Error bounds on the C1–C2 midpoint density in spiropentane

Spiropentane, C₅H₈, has the SMILES C1CC12CC2, whose order numbers its heavy atoms. The conformer taken has these (x, y, z) in Å and their images under x → −x and y → −y: C1 (0.76, 0, 1.27), C3 (0, 0, 0), C4 (0, 0.76, −1.27), H on C1 (1.27, 0.91, 1.58), H on C4 (−0.91, 1.27, −1.58). Ĥ is the Coulomb Hamiltonian of 10 electrons (28 more are frozen) in 8 orbitals: 2a₂² 8a₁² 4b₁² 4b₂² 9a₁² of Hartree–Fock (RHF) in cc-pVDZ, and the span of their 3 most occupied MP2 natural virtuals. Its rounded integrals define a finite-basis problem, not the continuum one. Energies are in mEh, with totals counted from E(RHF) = −193.931 Eh. The Fock levels are 2a₂ −500 (54% on H), 8a₁ −488, 4b₁ −411, 4b₂ −411, 9a₁ −389, 5b₁ 464, 5b₂ 464 and 10a₁ 663. Percentages are uncertified weights of orbitals on atoms (all H together) and, below, of vectors in excitations i → a of the RHF determinant (only the largest are listed).

ψ is the lowest of 318 ¹A₁ states (in C₂v), and A is the C1–C2 midpoint density, the density of all electrons halfway between those nuclei (in a₀⁻³). Operators are projected on these states. Enclose ⟨A⟩ in ψ from the means E, a and standard deviations σ, Δ of Ĥ, A in trial states φ: configuration interaction truncated by excitation rank. A sharp floor under the second level may be used. Bounds are rounded outwards. Widths are taken from the printed bounds; other table entries, intermediate steps and diagnostics use unrounded values.

As an exception, ratios quoted in the text come from the printed numbers. Bounds on sin θ and the margin after ± are rounded up, and the worst-case cos θ down.

The one-electron matrix of A has the rounded eigenvalues 0 (×7), 0.0597, and the frozen electrons add 0.1246. Filling the unrounded ones from either end with 5 pairs gives A₋ = 0.124 ≤ A ≤ A₊ = 0.245. Shell by shell, RHF gives 0.12460 (frozen electrons) + 2×0.03818 (8a₁) + 2×0.01618 (9a₁) ≈ 0.2333. The determinant's Δ² = 2×0.0143² (8a₁ → 10a₁) + 2×0.00931² (9a₁ → 10a₁) ≈ 0.0241², and its σ² = 188² is 11% 4b₂² → 5b₂², 11% 4b₁² → 5b₁² and 10% 8a₁ 9a₁ → 5b₁². The second ¹A₁ level (45% 4b₁ → 5b₁), rounded down, is β = 540. A verified Cholesky factorization of Ĥ − β plus a rank-one term proves that only ψ lies below it (this step needs the whole matrix, and is not timed below).

Write ψ = φ cos θ + χ sin θ, with χ ⊥ φ. Any admixture of levels above β adds to the spread of φ's energy, so (Temple, Eckart) tan θ ≤ σ/(β − E), which for CISD is 32.24/(540 + 28.0): at worst, sin θ = 0.0567 and cos θ = 0.9983. If B ⪰ 0 has mean b in φ, Cauchy–Schwarz gives ⟨B⟩ ≥ ⟨ψ|B|φ⟩²/b ≥ (b cos θ − Δ sin θ)²/b for a positive bracket (Weinhold). Here a = 0.2327 and Δ = 0.02504. For B = A − 0.124 the bracket is 0.1087×0.9983 − 0.02504×0.0567 = 0.1071, so ⟨A⟩ ≥ 0.124 + 0.1071²/0.1087 ≈ 0.2295. For B = 0.245 − A the bracket is 0.0123×0.9983 − 0.02504×0.0567 = 0.0109, so ⟨A⟩ ≤ 0.245 − 0.0109²/0.0123 ≈ 0.2354. Without Δ, the bound a ± (A₊ − A₋) sin θ = 0.2327 ± 0.00686 is 2.3 times as wide.

The same steps for each trial state, with the milliseconds taken to find it, give:
φ | dimension | ms | E | σ | a | Δ | sin θ ≤ | lower | upper
RHF | 1 | <0.1 | 0.0 | 188 | 0.2333 | 0.0241 | 0.329 | 0.207 | A₊
CISD | 41 | 0.2 | −28.0 | 32.2 | 0.2327 | 0.0250 | 0.0567 | 0.2295 | 0.2354
CISDT | 124 | 0.7 | −28.1 | 28.9 | 0.2327 | 0.0251 | 0.0509 | 0.2298 | 0.2352
CISDTQ | 244 | 3 | −28.5 | 2.33 | 0.23265 | 0.0251 | 0.00410 | 0.23244 | 0.23286
CISDTQ5 | 301 | 4 | −28.5 | 1.60 | 0.23265 | 0.0251 | 0.00282 | 0.23250 | 0.23280

The RHF value, 0.233311, is first excluded by CISDTQ, and CISDTQ5 proves that correlation in this space lowers ⟨A⟩ by 0.00051 to 0.00082 a₀⁻³. The width at CISDTQ5 is 45% of 0.000660, the distance from RHF's 0.233311 to the uncertified true 0.232651.

Diagonalization (uncertified) gives E₀ = −28.46 and ⟨A⟩ = 0.232651, and locates the slack. For some of the trial states, the table compares the bound on sin θ that an exact E₀ would allow with the true value, and then shows what the error χ is made of and how much it changes ⟨A⟩:
φ | E − E₀ | Eckart's √((E − E₀)/(β − E₀)) | true sin θ | χ | unsigned cosine of χ and (A − a)φ | linear term, sin 2θ ⟨χ, Aφ⟩ | ⟨A⟩ − a
CISD | 0.44 | 0.028 | 0.014 | 70% quadruples | 0.039 | −2.7×10⁻⁵ | −3.6×10⁻⁵
CISDT | 0.34 | 0.025 | 0.012 | 97% quadruples | 0.022 | −1.3×10⁻⁵ | −2.1×10⁻⁵
CISDTQ | 0.0014 | 0.0016 | 0.00063 | 57% 5-fold excitations | 0.0090 | −2.8×10⁻⁷ | −3.1×10⁻⁷
CISDTQ5 | 0.00065 | 0.0011 | 0.00041 | 99% 6-fold excitations | 0.0012 | −2.4×10⁻⁸ | −3.7×10⁻⁸

At CISDT, the bound on sin θ is 4.2 times the truth: it allows for an error only 568 above E₀, while the root-mean-square excitation is 2450. For CISDT, (A − a)φ is 89% singles and χ mainly quadruples, and taking the two as parallel overstates the linear term 45-fold.

With CISDTQ5's sin θ ≤ 0.00282, other observables are bounded too:
observable | range | RHF | a | Δ | lower | upper
spatial extent, Σr² over the 10 active electrons, about the centre of nuclear charge (in a₀²) | [83.2, 124.9] | 114.674 | 114.624 | 5.29 | 114.593 | 114.654
kinetic energy, ½Σp² over the 10 active electrons (in Eh) | [12.16, 20.3] | 12.1899 | 12.2439 | 0.409 | 12.2415 | 12.2463